Lower bounds from spin-reflection positivity for an acyclic C₁₂H₁₄ non-Kekulé diradical in the Pariser–Parr–Pople model

The molecule is C₁₂H₁₄, with the SMILES [CH2]C=CC(=C)C=C(C=C)C([CH2])=C. Its 12 carbons, numbered in that order, have one π orbital each, and the 11 bonds are 1–2–3–4–5, 6–7–8–9, 10–11, 4–6, 7–10 and 10–12. The Hamiltonian is H = −t Σ hᵢⱼ + U Σ nᵢ↑nᵢ↓ + Σ Vᵢⱼ(nᵢ − 1)(nⱼ − 1), where hᵢⱼ = Σσ (c†ᵢσ cⱼσ + h.c.) hops along a bond. Here t = 2.4 eV and U = 11.13 eV. The geometry is idealized as flat, with bonds of 1.4 Å and 120° angles; 1–2–3–4, 2–3–4–6, 3–4–6–7, 4–6–7–10, 6–7–8–9 and 6–7–10–11 are trans. The last sum has each pair of atoms once. At r Å apart, Vᵢⱼ is the Mataga–Nishimoto form U/(1 + Ur/14.4) rounded to 0.01 eV, which at the shortest distances gives 5.35 eV at 1.40 Å, 3.87 eV at 2.425 Å and 3.52 eV at 2.80 Å.

E(M) is the lowest energy of this finite lattice model with 12 π electrons and Sᶻ = M, that is, with total spin at least M. We certify these energies and the spin gap.

Bounds are rounded outwards (lower ones down, upper ones up), unless marked ≈. Differences and percentages come from the printed numbers, and errors marked < are rounded up.

Atoms 1, 3, 5, 6, 8 and 10 form one sublattice, against six in the other, and we start from half the difference, M = 0. Exchange particles and holes for the down spins, with a sign on one sublattice. A state becomes a 924×924 matrix W, indexed by the occupations a of six up electrons and b of six down holes. H acts as L(W) = TW + WT + D∘W, where T is the spinless hopping, ∘ multiplies entries, and D(a, b) = ½Σᵢⱼ Vᵢⱼ(aᵢ − bᵢ)(aⱼ − bⱼ) with Vᵢᵢ = 11.13 eV. Moving one electron from atom 1 to 2 costs D = 11.13 − 5.35 = 5.78 eV. The matrix V has no eigenvalue below 4.57 eV, so the cross term −a·Vb is minus a Gram matrix.

Replacing a Hermitian W by |W| can't raise that term and changes no other, so some lowest state has W₀ ⪰ 0 (Lieb). If W ≻ 0 and L(W) ⪰ eW, then E(0) tr(W₀W) = tr(W₀L(W)) ≥ e tr(W₀W). This matrix form of Barta's bound needs only 924×924 factorizations for 853,776 amplitudes. The Hückel levels are ±5.221, ±4.325, ±2.993, ±2.702, ±1.068 and 0 (twice) eV. W = 1 has L(W) = 2T, so the lowest six give e ≈ 2×(−16.309) = −32.618 eV. The best determinant found gives −17.53615 eV and a converged Lanczos vector −19.57101 eV. Errors below are measured from the latter, as shares of the correlation energy between the two, 2.03486 eV.

The matrix exp(−βT) is a projected spin-density-wave state, and multiplying its entries by exp(−gD), a Jastrow factor, keeps it positive (β and g are in 1/eV). With tr W² = 1 and δ = 10⁻⁷ added to the diagonal, the largest e and the Rayleigh quotient bracket E(0) (a dash is below −100):

β | g = 0 | g = 0.02 | g = 0.05 | g = 0.07 | g = 0.1
0.15 | [−23.6, −14.3] | [−24.2, −13.5] | [−25.1, −12.1] | [−25.7, −11.1] | [−26.6, −9.8]
0.3 | [−68, −17.9] | [−27.6, −17.9] | [−21.7, −17.3] | [−22.3, −16.6] | [−23.4, −15.4]
0.4 | [–, −18.0] | [−59, −18.4] | [−21.4, −18.5] | [−21.2, −18.2] | [−22.2, −17.2]
0.7 | [–, −16.9] | [–, −18.0] | [−40, −19.01] | [−26.2, −19.24] | [−21.9, −19.01]
1.5 | [–, −15.7] | [–, −17.0] | [−68, −18.4] | [−49, −18.98] | [−38, −19.14]
3 | [–, −15.4] | [–, −16.7] | [−99, −18.2] | [−94, −18.79] | [−86, −19.03]

The best lower bound here, at β = 0.4 and g = 0.07, errs by 80%, and the best upper bound, at β = 0.7 and g = 0.07, by 16%. Lanczos vectors grown from W = 1 needn't be positive, so δ is tuned for their lower bounds.

steps | least eigenvalue of W | δ | E(0) ≥ | error | E(0) ≤ | error
4 | −0.02 | 0.1 | −25.62 | 297% | −16.274 | 162%
8 | −0.006 | 0.03 | −22.07 | 123% | −19.159 | 20%
12 | −0.008 | 0.1 | −25.22 | 278% | −19.489 | 4.0%
16 | −8×10⁻⁴ | 0.01 | −23.39 | 188% | −19.557 | 0.69%
24 | −2×10⁻⁴ | 0.003 | −21.59 | 99% | −19.57066 | 0.017%
32 | −10⁻⁵ | 10⁻⁴ | −19.76 | 9.3% | −19.57101 | <0.0005%

After 110 Lanczos steps, W's eigenvalues begin 0.580, 0.580, 0.193, 0.191 and 0.172, and two of the 924 are below 10⁻⁷. With δ = 10⁻⁹ it proves −19.57102 ≤ E(0) ≤ −19.57101 eV, in 15 s. Other sectors go the same way.

M | size of W | free electrons | E(M) ≥ | E(M) ≤ | E(M) − E(M − 1)
0 | 924 | −32.618 | −19.5711 | −19.5710 | –
1 | 792 | −32.618 | −19.5209 | −19.5208 | [0.0501, 0.0503]
2 | 495 | −30.482 | −18.3559 | −18.3558 | [1.1649, 1.1651]
3 | 220 | −25.078 | −14.9809 | −14.9808 | [3.3749, 3.3751]
4 | 66 | −19.092 | −11.4367 | −11.4366 | [3.5441, 3.5443]
5 | 12 | −10.442 | −6.1403 | −6.1402 | [5.2963, 5.2965]
6 | 1 | 0.000 | 0.0000 | 0.0000 | [6.1402, 6.1403]

So the ground state is a singlet, and the lowest state of higher spin is 0.0501 to 0.0503 eV above it, against 0.000 eV for free electrons.